Temple's bound with a proved gap for a 16-site piece of the square lattice in the Hubbard model

The sites, with one orbital each, lie on a square grid:

 1   2   3   4
 5   6   7   8
 9  10  11  12
13  14  15  16

The 24 nearest-neighbour bonds are 1–2–3–4, 5–6–7–8, 9–10–11–12, 13–14–15–16, 1–5, 2–6, 3–7, 4–8, 5–9, 6–10, 7–11, 8–12, 9–13, 10–14, 11–15 and 12–16. The Hamiltonian is H = −Σ tᵢⱼhᵢⱼ + U Σ nᵢ↑nᵢ↓, where hᵢⱼ = Σσ (c†ᵢσ cⱼσ + h.c.) hops along a bond. The hopping tᵢⱼ is 0.5 on the diagonals 1–6, 2–5, 2–7, 3–6, 3–8, 4–7, 5–10, 6–9, 6–11, 7–10, 7–12, 8–11, 9–14, 10–13, 10–15, 11–14, 11–16 and 12–15, and 1 on the other bonds, with U = 3.

With four electrons and total spin 0, this finite lattice model has 5,440 multiplets, with energies E₀ ≤ E₁ ≤ …. We bound E₀ from both sides, using only products of the Hamiltonian with vectors.

Bounds are rounded outwards: lower ones (including Temple's ρ) down, and upper ones (the mean energies) up. Differences and percentages come from the printed numbers.

Temple's inequality says that a state with mean energy m and variance σ² gives E₀ ≥ m − σ²/(ρ − m), provided that m < ρ ≤ E₁. It follows from ⟨(H − E₀)(H − ρ)⟩ ≥ 0. A Ritz value for E₁ is an upper bound, so it can't serve as ρ. But the repulsion is positive, so no level Eⱼ falls as U grows, and at U = 0 all are known. The one-electron levels are −4.545, −2.736 (twice), −1.427, −0.500 (twice), 0.191 (twice), 1.045, 1.309 (twice), 1.500 (twice), 1.736 (twice) and 1.927. Listing their occupations from the lowest up, the free singlets begin:

level | occupations | energy
E₀–E₂ | 211, 22, 202 | −14.562
E₃–E₄ | 2101, 2011 | −13.253
E₅–E₆ | 112, 121 | −12.753

The free E₁ gives ρ = −14.563, but at U = 3 the best trial state has m = −13.9844228, which is above it. So start from E₃ ≥ −13.254 and raise U in steps, with the start and the steps planned from the numerical low spectrum up to the final U. Eⱼ ≥ x means that at most j levels lie below x, so finding i of them in a window under x leaves at most j − i below the window, there and at all larger U. Residuals verify each value to 10⁻⁴ (0.03 s in all, without the planning).

U | known | eigenvalues found below that | conclusion
3 | E₃ ≥ −13.254 | −13.8125, −13.9076 | E₁ ≥ −13.908

So ρ = −13.908 is valid at U = 3. The trial states are Lanczos vectors grown from the best combination of the three lowest free singlets, which has Σ⟨nᵢ↑nᵢ↓⟩ = 0.260, and so m ≈ −14.562 + 3×0.260. The tridiagonal matrix begins with −13.78, −2.99, −4.22, 2.30, −1.30 on its diagonal and 1.39, 3.03, 6.26, 6.41 beside it. Lehmann's bound is Temple's for the vector of the same Krylov space that makes it highest. Widths are shares of the 0.202 that m gains in all.

Lanczos steps | m ≥ E₀ | σ² | ρ − m | Temple | width | Lehmann | width
0 | −13.782 | 1.94 | −0.126 | no bound | – | no bound | –
1 | −13.9593 | 0.146 | 0.0513 | −16.81 | 1411% | −16.65 | 1332%
2 | −13.9757 | 0.07135 | 0.0677 | −15.03 | 522% | −14.69 | 354%
3 | −13.9816 | 0.0206 | 0.0736 | −14.27 | 143% | −14.18 | 98%
4 | −13.983 | 0.00415 | 0.075 | −14.039 | 28% | −14.027 | 22%
6 | −13.9844 | 0.000180 | 0.0764 | −13.9868 | 1.2% | −13.9864 | 0.99%
8 | −13.9844228 | 0.0000113 | 0.0764228 | −13.98458 | 0.078% | −13.98454 | 0.058%

Taking E₀ ≈ −13.9844228, after three steps the upper bound is off by 0.0028 and Temple's by 0.29. The inequality allows the admixed states to sit at ρ, 0.0764 above E₀, while their typical excitation energy σ²/(m − E₀) is 0.0206/0.0028 ≈ 7.4. Temple's last bound is −13.98458, and Lehmann's best gives −13.98454 ≤ E₀ ≤ −13.9844228. This singlet is nondegenerate, with the next at least 0.0764228 higher.